Lower bounds from smaller clusters, for charges (−3, −1, +1, +3) of masses (10, 3, 2, 1)

Four point charges move in continuous three-dimensional space, with H = Σ pᵢ²/2mᵢ + Σᵢ<ⱼ qᵢqⱼ/rᵢⱼ and ħ = 1. Particles 1 to 4 have charges −3, −1, +1, +3 and masses 10, 3, 2, 1. E is the bottom of the spectrum, at zero total momentum. Labels such as 13 name groups of particles. Bound E by splitting H.

Bounds are rounded outwards (lower ones down, upper ones up). Gaps, and percentages of them, come from the printed numbers.

If H is split into pieces, E is at least the sum of their ground energies. An attraction −g/r with kinetic energy νk²/2, where the momentum k is conjugate to the separation, has the ground energy −g²/(2ν). An isolated pair has ν = 1/mᵢ + 1/mⱼ:
attracting pairs | g | ν | energy alone
13 | 3 | 0.6 | −7.5
14 | 9 | 1.1 | −36.82
23 | 1 | 5/6 | −0.6
24 | 3 | 4/3 | −3.375

Drop the repulsions (12, 34) and divide each particle's kinetic energy equally among its attractions. Rounded down, the pairs get ν₁₃ = 0.3; ν₁₄ = 0.55; ν₂₃ = 5/12; ν₂₄ = 2/3, so E ≥ −½[9/0.3 + 81/0.55 + 1/(5/12) + 9/(2/3)] ≥ −96.59. Better, particle 1 gives all to 14; 2 gives all to 24; 3 gives 0.75 to 13 and 0.25 to 23; 4 gives 0.97 to 14 and 0.03 to 24. Then ν₁₃ = 0.375; ν₁₄ = 1.07; ν₂₃ = 0.125; ν₂₄ = 0.3633, and E ≥ −½[9/0.375 + 81/1.07 + 1/0.125 + 9/0.3633] ≥ −66.24.

At zero total momentum p₁ can be eliminated, and any combination Σcₙpₙ with cⱼ − cᵢ = 1 (and c₁ = 0) is conjugate to the separation of i and j. A semidefinite program picks
k₁₃ = 0.174p₂ + p₃ + 0.041p₄, ν₁₃ = 0.528
k₁₄ = 0.201p₂ + 0.093p₃ + p₄, ν₁₄ = 1.053
k₂₃ = −0.507p₂ + 0.493p₃ − 0.028p₄, ν₂₃ = 0.227
k₂₄ = −0.726p₂ − 0.103p₃ + 0.274p₄, ν₂₄ = 0.599
To three decimals, Σνk² is 0.433p₂² + 0.599p₃² + 1.099p₄² + 0.199p₂·p₃ + 0.199p₂·p₄ + 0.199p₃·p₄, and twice the kinetic energy is 0.433p₂² + 0.6p₃² + 1.1p₄² + 0.2p₂·p₃ + 0.2p₂·p₄ + 0.2p₃·p₄. Unrounded, the latter minus the former is positive semidefinite. So E ≥ −½[9/0.528 + 81/1.053 + 1/0.227 + 9/0.599] ≥ −56.70.

A triple can also keep part of a repulsion. Each takes a positive part of the kinetic form, which fixes its three ν (rounded here, with their shares of the isolated values; the rest of each is spent in triples that lack that pair). Its energy is at least inf (hφ)/φ for its Hamiltonian h and any φ > 0 (Barta). Here log φ is a polynomial of 255 terms in compactified distances, and Bernstein expansions verify the infimum. With optimized shares:
134: potential −2.97/r₁₃ − 4.41/r₁₄ + 2.94/r₃₄, with ν₁₃ = 0.4099 (68%), ν₁₄ = 0.5373 (49%), ν₃₄ = 0.6714 (45%). Its pair 14 alone would have −18.10, and the triple is above −18.165.
234: potential −0.6/r₂₃ − 0.06/r₂₄ + 0.06/r₃₄, with ν₂₃ = 0.4669 (56%), ν₂₄ = 0.1587 (12%), ν₃₄ = 0.0812 (5.4%). Its pair 23 alone would have −0.386, and the triple is above −0.389.
123: potential −0.03/r₁₃ − 0.4/r₂₃ + 0.03/r₁₂, with ν₁₃ = 0.09489 (16%), ν₂₃ = 0.31160 (37%), ν₁₂ = 0.06260 (14%). Its pair 23 alone would have −0.257, and the triple is above −0.259.
124: potential −4.59/r₁₄ − 2.94/r₂₄ + 2.97/r₁₂, with ν₁₄ = 0.5627 (51%), ν₂₄ = 0.6530 (49%), ν₁₂ = 0.0309 (7.1%). Its pair 14 alone would have −18.72, and the triple is above −18.769.
So E ≥ −18.165 − 0.389 − 0.259 − 18.769 ≥ −37.59.

From above, the separately calculated fragments 14 + 23 give E ≤ −37.41, which 200 correlated Gaussians don't improve. Relative to that energy:
pieces | E ≥ | gap | seconds
pairs, equal shares | −96.59 | 158% | –
pairs, tuned shares | −66.24 | 77% | –
pairs, mixed momenta | −56.70 | 52% | 0.03
triples | −37.59 | 0.48% | 78
Thus −37.59 ≤ E ≤ −37.41, from the row for triples. Triples close 99% of the gap that pairs leave.

The rest is uncertified. The triples' own trial energies add up to −37.46, so up to about 72% of their gap comes from bounding them, and the rest from the splitting. With the repulsions dropped, the best triples would give about −55.5. The last column is the loss, relative to |E|, of the best splitting without that triple and its copies.
triple | loss without it
134 | 19%
234 | under 0.5%
123 | under 0.5%
124 | 21%